Boundary terms in a cluster bound for the spinless model with two repulsions on the honeycomb lattice with second-neighbour bonds at n = 1/2

Spinless fermions move on an infinite two-dimensional lattice with sites A and B in each cell. Each cell's bonds, with the far end's cell offset in brackets, are of three types:
  α (first neighbours): A–B, B–A(1,0), B–A(0,1), with t = 1, V = 6
  β (second neighbours): A–A(1,0), B–B(1,0), A–A(0,1), B–B(0,1), A–A(1,−1), B–B(1,−1), with t = −0.3, V = 1.8
  γ (farther pairs): B–A(1,1), A–B(1,−1), B–A(1,−1), with t = 0, V = 3
Each site has twelve bonds.

  H = Σ_bonds [−t T_ij + V q_i q_j],

with T_ij = c†_i c_j + h.c. and q_i = n_i − ½. There are n = 1/2 fermions per site, or 1 per cell, and e is the ground-state energy per site.

Take the cluster A01 B01 A02 B02 A10 B10 A11 B11 A12, with sites numbered 1 to 9 in that order. Sites are named by position, so B10 is site B of cell (1,0). Which equalities between the means of equivalent operators raise its lower bound on e most, once the weights of H's own terms are optimized?

Bounds are rounded outwards (lower ones down, upper ones up). Gaps and percentages come from the printed numbers.

Averaging a ground state over the lattice's symmetries keeps its energy and gives equivalent terms equal means. All sites are equivalent. So if a cluster operator h has the same total coefficient, for each type of term, as one cell of H − μ Σ q_i, then 2e = ⟨h⟩, which is at least the lowest level λ of h over all sectors of particle number. Each bound has its own best μ, and a cluster's means refer to a mixture of the lowest states of h with the right density. The cluster has the bonds α 12 23 27 34 49 56 67 78 89, β 13 15 17 24 26 28 37 39 48 57 68 79, γ 16 25 29 38 47. Equal weights give
  h = −(1/3)(T_12 + T_23 + T_27 + T_34 + T_49 + T_56 + T_67 + T_78 + T_89) + 0.15(T_13 + T_15 + T_17 + T_24 + T_26 + T_28 + T_37 + T_39 + T_48 + T_57 + T_68 + T_79) + 2(q_1 q_2 + q_2 q_3 + q_2 q_7 + q_3 q_4 + q_4 q_9 + q_5 q_6 + q_6 q_7 + q_7 q_8 + q_8 q_9) + 0.9(q_1 q_3 + q_1 q_5 + q_1 q_7 + q_2 q_4 + q_2 q_6 + q_2 q_8 + q_3 q_7 + q_3 q_9 + q_4 q_8 + q_5 q_7 + q_6 q_8 + q_7 q_9) + 1.8(q_1 q_6 + q_2 q_5 + q_2 q_9 + q_3 q_8 + q_4 q_7) − μ[(2/9)(q_1 + q_2 + q_3 + q_4 + q_5 + q_6 + q_7 + q_8 + q_9)],
and e ≥ −2.30401 at μ ≈ −0.13. The largest sector has 126 states. Some of the means that should agree are (uncertified)
  T_12 0.357, T_23 0.246, T_27 0.239, T_34 0.464, T_49 0.341, T_56 0.596, T_67 0.266, T_78 0.395, T_89 0.428;
  q_1 q_2 −0.219, q_2 q_3 −0.194, q_2 q_7 −0.194, q_3 q_4 −0.226, q_4 q_9 −0.205, q_5 q_6 −0.237, q_6 q_7 −0.170, q_7 q_8 −0.206, q_8 q_9 −0.216;
  T_13 −0.014, T_15 −0.028, T_17 −0.019, T_24 0.002, T_26 0.008, T_28 −0.006, T_37 −0.006, T_39 −0.004, T_48 0.005, T_57 −0.005, T_68 −0.010, T_79 −0.0001;
  q_1 q_3 0.174, q_1 q_5 0.184, q_1 q_7 0.177, q_2 q_4 0.175, q_2 q_6 0.165, q_2 q_8 0.172, q_3 q_7 0.178, q_3 q_9 0.183, q_4 q_8 0.176, q_5 q_7 0.159, q_6 q_8 0.137, q_7 q_9 0.174;
  q_1 −0.010, q_2 0.009, q_3 0.001, q_4 −0.001, q_5 −0.018, q_6 0.014, q_7 0.007, q_8 −0.005, q_9 0.004.
The optimized weights, at μ = −0.718, round to
  h = −0.676 T_12 − 0.774 T_23 − 0.75 T_27 − 0.036 T_34 − 0.058 T_49 − 0.033 T_56 − 0.422 T_67 − 0.192 T_78 − 0.059 T_89 + 0.12 T_13 + 0.02 T_15 + 0.234 T_17 + 0.173 T_24 + 0.239 T_26 + 0.27 T_28 + 0.34 T_37 + 0.079 T_39 + 0.067 T_48 + 0.068 T_57 + 0.067 T_68 + 0.123 T_79 + 3.707 q_1 q_2 + 3.097 q_2 q_3 + 7.756 q_2 q_7 + 0.043 q_3 q_4 − 0.095 q_4 q_9 − 0.22 q_5 q_6 + 0.747 q_6 q_7 + 3.065 q_7 q_8 − 0.1 q_8 q_9 + 0.405 q_1 q_3 + 1.767 q_1 q_5 + 0.97 q_1 q_7 + 0.696 q_2 q_4 − 0.06 q_2 q_6 + 1.255 q_2 q_8 + 0.857 q_3 q_7 + 1.333 q_3 q_9 + 0.932 q_4 q_8 + 0.859 q_5 q_7 + 0.329 q_6 q_8 + 1.457 q_7 q_9 − 0.246 q_1 q_6 + 3.264 q_2 q_5 + 3.76 q_2 q_9 − 0.001 q_3 q_8 + 2.223 q_4 q_7 + 0.056 q_1 + 0.53 q_2 + 0.201 q_3 + 0.073 q_4 − 0.041 q_5 + 0.039 q_6 + 0.455 q_7 + 0.073 q_8 + 0.05 q_9.
With 0, 1, 2, … fermions the lowest levels are about 8.73, −2.77, −4.31, −4.373, −4.373, −4.372, −4.372, −4.372, −2.44, 10.17. The proved minimum gives e ≥ −4.37312/2 = −2.18656. A separate certificate, not shown, has less rounded coefficients, and its own minimum over all particle numbers gives −2.18618.

Upper bounds come from trial states. Uncorrelated sites, filled at random, have energy 0. A Hartree–Fock state (densities that differ by up to 0.95 on equivalent sites) gives e ≤ −2.16829. Separate strips holding 2/3 of the bonds, in matrix-product states of bond dimension 20, give e ≤ −2.10904. A gap is the distance from a lower bound to −2.16829, relative to the energy 2.16829 gained over the uncorrelated sites.

If operators F and G are equivalent in the lattice, a multiple of F − G may be added to h, and the best one forces ⟨F⟩ = ⟨G⟩. For the five types of operator whose means disagree most, among simple ones on up to three orbitals, imposing just the most violated relation gives
  T_29 − T_16, with mean 0.125: e ≥ −2.18523;
  T_69 − T_14, with mean 0.054: e ≥ −2.18610;
  q_3 T_48 − q_5 T_26, with mean 0.024: e ≥ −2.18425;
  q_2 T_14 − q_3 T_14, with mean 0.016: e ≥ −2.18615;
  q_4 T_36 − q_9 T_14, with mean 0.015: e ≥ −2.18614.
Each step below makes such trials and keeps the best, reoptimizing all coefficients. An arrow is a translation, and ~ another symmetry.
step | F | G | their sites | ⟨F⟩, ⟨G⟩ before | both after | lower bound | its rise as a share of the starting gap
1 | q_3 T_48 | q_5 T_26 | A02 B02 B11 ~ A10 B01 B10 | 0.025, 0.001 | 0.008 | −2.18425 | 11%
2 | T_29 | T_16 | B01 A12 ~ A01 B10 | −0.009, −0.078 | −0.011 | −2.18407 | 1.0%
3 | T_69 | T_18 | B10 A12 ~ A01 B11 | −0.036, −0.117 | −0.081 | −2.18391 | 0.9%
4 | q_2 T_14 | q_3 T_14 | B01 A01 B02 ~ A02 A01 B02 | 0.011, −0.011 | 0.001 | −2.18385 | 0.3%
5 | q_7 T_69 | q_8 T_69 | A11 B10 A12 ~ B11 B10 A12 | 0.012, −0.012 | 0.001 | −2.18378 | 0.4%
6 | q_7 T_58 | q_6 T_58 | A11 A10 B11 ~ B10 A10 B11 | 0.011, −0.010 | 0.0005 | −2.18374 | 0.2%
7 | q_8 T_39 | q_9 T_28 | B11 A02 A12 ~ A12 B01 B11 | 0.018, 0.006 | 0.010 | −2.18334 | 2.2%
8 | q_7 T_28 | q_2 T_13 | A11 B01 B11 ~ B01 A01 A02 | −0.015, −0.027 | −0.017 | −2.18252 | 4.6%
9 | T_14 | T_58 | A01 B02 → A10 B11 | −0.00007, −0.092 | −0.040 | −2.18240 | 0.7%
10 | T_14 | T_69 | A01 B02 ~ B10 A12 | −0.040, −0.085 | −0.065 | −2.18231 | 0.5%
11 | q_8 T_34 | q_7 T_34 | B11 A02 B02 ~ A11 A02 B02 | 0.008, −0.007 | −0.00009 | −2.18227 | 0.2%
12 | q_4 T_18 | q_5 T_18 | B02 A01 B11 ~ A10 A01 B11 | 0.010, −0.011 | −0.0005 | −2.18223 | 0.2%

At step 8 the largest mismatch, 0.038 between T_18 and T_58, would have gained 0.00003, against 0.00082 for the one kept.

Optimizing the weights of H's terms imposes 50 relations and gives −2.18618. Whole families add to that:
family | more relations | lower bound | share of that gap closed
+ T_ij | 10 | −2.18456 | 9.1%
+ q_i q_j | 6 | −2.18582 | 2.0%
+ the families on up to two orbitals together | 16 | −2.18416 | 11%
The single families' largest mismatches at the optimized weights are T_29 −0.005 against T_16 −0.130; q_3 q_6 −0.212 against q_5 q_8 −0.216.

Result: −2.18223 ≤ e ≤ −2.16829, a gap of 0.64%. The lower bound comes from step 12, by a separate certificate that is not shown.